The scattering length of the Gaussian potential in the s wave, bounded by its Born series

In the continuum in three dimensions, H = −∇² + g v(r) (ħ = 1, mass ½), with v(r) = e^(−r²). At zero energy and ℓ = 0 the radial function R approaches 1 − a/r. How tightly do N Born terms confine a at g = −2.4 and g = 30, and what changes with ℓ = 1?

Bounds are rounded outwards (lower ones down, upper ones up), as is the limit on the eigenvalues x, but coefficients in formulas go to the nearest. Percentages, except shares of μ, come from the printed numbers.

In the Born series a = m₀g − m₁g² + m₂g³ − …, each order inserts v and the zero-energy Green function 1/max(r, s) once more. Piecewise Taylor polynomials enclose these nested integrals in 0.2 s:

m₀ = ∫ r² v dr = √π/4 ≈ 0.4431135
m₁ ≈ 0.1566643, m₂ ≈ 0.05800342, m₃ ≈ 0.02159169, m₄ ≈ 0.008043534, m₅ ≈ 0.002996783, m₆ ≈ 0.001116531

These are moments of a positive measure μ on the eigenvalues x of the Birman–Schwinger kernel K = √v (−∇²)⁻¹ √v, and a = ∫ g dμ/(1 + gx). Here Tr K = 1/2 = 0.5 and Tr K² ≈ 0.14270, which exceeds each x², so 0 < x < 1/2.6. For g > −2.6, Jensen's inequality for dμ shows that 0.443113g/(1 + 0.353553g) is below a for repulsion and above it for attraction. For x dμ it gives a ≤ 0.443113g − 0.156664g²/(1 + 0.370240g). For (1 − 2.6x)dμ, whose mean is (m₁ − 2.6m₂)/(m₀ − 2.6m₁) ≈ 0.163621, it gives a ≥ 0.0622819g/(1 + 0.163621g) + 0.380832g/(1 + 5g/13). With m₀m₂ − m₁² ≈ 0.0011584, m₀m₃ − m₁m₂ ≈ 0.00048051 and m₁m₃ − m₂² ≈ 0.000018250, the two-point Gauss rule sharpens the first formula to (0.443113g + 0.0271392g²)/(1 + 0.414800g + 0.0157542g²). Decimals are shown rounded, while these formulas, the Born sums and the bounds use unrounded ones. The tables use such rules for N moments, fixing nodes at the ends of the range as needed (Radau, Lobatto), and gaps are relative to a as found by direct integration.

At g = −2.4 the sector has no bound state, since 2.4 < 2.6:
N | Born sum | lower | upper | gap
1 | −1.063 | −13.83 | −1.06 | 134%
2 | −1.966 | −12.80 | −7.02 | 61%
3 | −2.768 | −12.13 | −9.16 | 31%
4 | −3.484 | −11.08 | −9.526 | 16%
5 | −4.125 | −9.65 | −9.53638 | 1.2%
6 | −4.697 | −9.5415 | −9.5367950 | 0.049%
7 | −5.209 | −9.536871 | −9.53680098 | 0.00073%
Direct integration (uncertified) gives −9.53680110, so the four-term sum misses by 63% and the Gauss rule by 0.11%.

At g = 30 the series diverges, its radius being below m₀/m₁ ≈ 2.828:
N | Born sum | lower | upper | gap
1 | 13.29 | 1.06 | 13.3 | 882%
2 | −127.7 | 1.14 | 2.05 | 66%
3 | 1438 | 1.22 | 1.65 | 31%
4 | −16050 | 1.365 | 1.59 | 16%
5 | 179400 | 1.368 | 1.3968 | 2.1%
6 | −2005000 | 1.38736 | 1.3957 | 0.60%
7 | 2.241×10⁷ | 1.38745 | 1.38837 | 0.066%
Direct integration (uncertified) gives 1.38820, so the upper bound has 90% of the slack at N = 4.

With ℓ = 1, R approaches r − a/r²:
m₀ = ∫ r⁴ v dr/3 = √π/8 ≈ 0.2215567
m₁ ≈ 0.01305536, m₂ ≈ 0.0009924171, m₃ ≈ 0.00007998831
Now Tr K = 1/6 ≈ 0.16667 and Tr K² ≈ 0.0079892, so 0 < x < 1/11.1. For g > −11.1, 0.108771g/(1 + 0.0266110g) + 0.112785g/(1 + 10g/111) ≤ a ≤ 0.221557g − 0.0130554g²/(1 + 0.0760161g). At g = −2.4 that is −0.62422 ≤ a ≤ −0.62371, around the integrated −0.6239590, a gap of 0.082% instead of 31%. The Gauss rule (0.221557g + 0.00830323g²)/(1 + 0.0964023g + 0.00120127g²) gives a ≤ −0.6239536. Numerically, the largest x is 1/12.10 instead of 1/2.684, and its share of μ 63% instead of 94%.